Temple–Kato bounds from the top down for a well between two plateaus

A particle on the line has H = −d²/dx² + V with V = 4 tanh⁴x + (1/4) tanh³x (ħ²/2m = 1). E₀ < E₁ < … are its levels. Starting from a crude lower bound on E₂, enclose E₁ and then E₀.

Bounds are rounded outwards (lower ones down, upper ones up), and energy variances are rounded up. Gaps and percentages come from the rounded numbers as printed.

Put t = tanh x ∈ (−1, 1), so that t′ = 1 − t² and V = 4t⁴ + t³/4, which tends to 15/4 on the left and 17/4 on the right.

Let E₂ mean the edge of the continuum if there is no third level. The Rosen–Morse potential V₀ = 117t²/16 + 9t/40 has levels eₙ = 117/16 − (9/4 − n)² − (81/6400)/(9/4 − n)² while 9/4 − n > 3√5/20, and a continuum from 567/80. Since
  V − V₀ + 27/8 = 4t⁴ + t³/4 − 117t²/16 − 9t/40 + 27/8 = 4(t² + t/32 − 9/10)² + (149/1280)(t + 1)(1 − t) + 119/6400 ≥ 0
min–max gives E₂ ≥ 567/80 − 27/8 = 297/80 > 37/10.

Write η for a state's mean energy and σ² for its variance. For χ = tφ with φ = (sech x)^(3/4), (H − 3)χ = (4t⁵ + t⁴/4 − 77t³/16 + 5t/4)φ. Averaging over the normalized φ², (n + 3/2)⟨tⁿ⁺¹⟩ = n⟨tⁿ⁻¹⟩, so ⟨t²⟩ = 2/5, ⟨t⁴⟩ = 4/15, ⟨t⁵⟩ = 0, ⟨t⁶⟩ = 8/39, ⟨t⁷⟩ = 0, ⟨t⁸⟩ = 112/663, ⟨t⁹⟩ = 0 and ⟨t¹⁰⟩ = 32/221. Then
  ‖χ‖² = ⟨t²⟩ = 2/5
  (χ, (H − 3)χ) = ⟨4t⁶ + t⁵/4 − 77t⁴/16 + 5t²/4⟩ = 32/39 − 77/60 + 1/2 = 29/780
  ‖(H − 3)χ‖² = ⟨16t¹⁰ + 2t⁹ − 615t⁸/16 − 77t⁷/32 + 8489t⁶/256 + 5t⁵/8 − 385t⁴/32 + 25t²/16⟩ = 512/221 − 1435/221 + 653/96 − 77/24 + 5/8 = 23/544
so η₁ = 3 + (29/780)/(2/5) = 965/312 and σ₁² = (23/544)/(2/5) − (29/312)² < 0.0971. As (H − E₁)(H − 37/10) ≥ 0, E₁ ≥ 965/312 − 0.0971/(37/10 − 965/312) > 2.932.

Now E₁ ≥ 23/8 serves in Temple's inequality for the lowest level. For ψ = φ = (sech x)^(5/4), (H − 5/4)ψ = (4t⁴ + t³/4 − 45t²/16)φ. Averaging over the normalized φ², (n + 5/2)⟨tⁿ⁺¹⟩ = n⟨tⁿ⁻¹⟩, so ⟨t²⟩ = 2/7, ⟨t³⟩ = 0, ⟨t⁴⟩ = 12/77, ⟨t⁵⟩ = 0, ⟨t⁶⟩ = 8/77, ⟨t⁷⟩ = 0 and ⟨t⁸⟩ = 16/209. Then
  (ψ, (H − 5/4)ψ) = ⟨4t⁴ + t³/4 − 45t²/16⟩ = 48/77 − 45/56 = −111/616
  ‖(H − 5/4)ψ‖² = ⟨16t⁸ + 2t⁷ − 359t⁶/16 − 45t⁵/32 + 2025t⁴/256⟩ = 256/209 − 359/154 + 6075/4928 = 11841/93632
so η = 5/4 − 111/616 = 659/616 and σ² = 11841/93632 − (111/616)² < 0.094. Thus E₀ ≥ 659/616 − 0.094/(23/8 − 659/616) > 1.017.

Since E₀ ≤ 659/616, also (H − 659/616)(H − E₁) ≥ 0, and χ gives Kato's E₁ ≤ 965/312 + 0.0971/(965/312 − 659/616) < 3.141.

So 1.017 ≤ E₀ ≤ 1.070, a gap of 5.0% of the zero-point energy. Numerically (uncertified) E₀ ≈ 1.0505. On the same scale the lower bound misses it by 3.2%, and the upper by 1.9%. The interval 2.932 ≤ E₁ ≤ 3.141, around the numerical 3.0656, is 10% of the numerical spacing.